Bound states of a waveguide link with two leads

· · · · A · · ·
↑ · · · B C · ·
D E F G H I J K
· L · M · N · ↓

A to N are unit squares. Each arrow continues its row or column to infinity. With hard walls, bound the eigenvalues λₙ of −∇² below the continuum.

Bounds are rounded outwards (lower ones down, upper ones up). Gaps and binding energies come from the printed numbers.

The leads are 1 wide, so the continuum's edge is π² = 9.869604. Cutting off the leads and separating these pieces, with Neumann conditions on all sides that aren't entirely wall, can only lower any level that lies below the edge:

piece | size | hard on | levels/π²
A | 1×1 | left, right, top | too high: 1 + (1/2)² = 5/4
BC | 2×1 | left, right | (1/2)² + 0 = 1/4; too high: 1 + 0 = 1
D | 1×1 | left, bottom | (1/2)² + (1/2)² = 1/2; too high: (1/2)² + (3/2)² = 5/2
EL | 1×2 | bottom, top | 0 + (1/2)² = 1/4; too high: 0 + 1 = 1
F, J | 1×1 | bottom, top | too high: 0 + 1 = 1
GHI | 3×1 | no side | 0 + 0 = 0; (1/3)² + 0 = 1/9; (2/3)² + 0 = 4/9; too high: 0 + 1 = 1
K | 1×1 | right, top | (1/2)² + (1/2)² = 1/2; too high: (1/2)² + (3/2)² = 5/2
M, N | 1×1 | left, right, bottom | too high: 1 + (1/2)² = 5/4

With seven values below 1, at most seven levels lie there. Hard walls around BCHI (2×2, with 1/2) prove at least one.

Cut each lead off. A hard wall at the cut raises the levels. A Robin wall with the coefficient κ = √(t − ε), where t is that lead's threshold, can only lower any level that lies below the energy ε. With ε at the edge, finite elements (Lehmann–Goerisch from below, Ritz from above) bracket the count:

lead kept, in widths | Robin levels ≥ | hard levels ≤ | count | time
0 | 4.016, 7.165, 7.700, 8.147, 8.614, 10.17 | 4.018, 7.687, 8.110, 8.434, 10.79 | 4 to 5 | 0.5 s
1/2 | 4.017, 7.534, 7.817, 8.310, 9.076, 10.13 | 4.018, 7.619, 7.910, 8.356, 10.05 | 4 to 5 | 0.6 s
3/2 | 4.017, 7.579, 7.854, 8.331, 9.285, 10.02 | 4.018, 7.585, 7.861, 8.337, 9.461, 10.48 | 5 | 0.6 s

Putting ε at each level gives the lower bounds below, and trial tails that decay at the rate κ give the upper ones. Binding is the edge minus the upper bound.

n | κ | lower | upper | binding/edge | gap/binding
1 | 2.418 | 4.01718 | 4.01721 | 59.3% | 0.00051%
2 | 1.512 | 7.58181 | 7.58201 | 23.2% | 0.0087%
3 | 1.418 | 7.85774 | 7.85799 | 20.4% | 0.012%
4 | 1.239 | 8.33368 | 8.33401 | 15.6% | 0.021%
5 | 0.716 | 9.35629 | 9.35667 | 5.20% | 0.074%

So exactly five levels lie below the edge. The maps give the trial probabilities in percent (uncertified), with the sign of ψ, or ± where both signs matter.

n = 1, with under 1% in the leads:
 ·  ·  ·  ·  1  ·  ·  ·
 ·  ·  ·  · 21 19  ·  ·
<1 <1 <1  1 24 32  1 <1
 · <1  · <1  ·  1  ·  ·

n = 2, with 2% in the leads:
  ·   ·   ·   ·  <1   ·   ·   ·
  ·   ·   ·   ·  +1  <1   ·   ·
+11 +32 +11 +20  +5  −6  −1  <1
  ·  +6   ·  +4   ·  −1   ·   ·

n = 3, with 2% in the leads:
  ·   ·   ·   ·  −1   ·   ·   ·
  ·   ·   ·   ·  −7  ±1   ·   ·
+10 +21  ±2 −14  −8 +18  +5  +1
  ·  +4   ·  −3   ·  +3   ·   ·

n = 4, with 1% in the leads:
  ·   ·   ·   ·  −3   ·   ·   ·
  ·   ·   ·   · −20  −6   ·   ·
 −2  −3  +3 +24  ±3 +16  +6  +2
  ·  −1   ·  +6   ·  +4   ·   ·

n = 5, with 34% in the leads:
  ·   ·   ·   ·  +1   ·   ·   ·
  ·   ·   ·   ·  +3  ±1   ·   ·
 <1  <1  <1  <1  ±1  −3 +12 +44
  ·  <1   ·  <1   ·  −1   ·   ·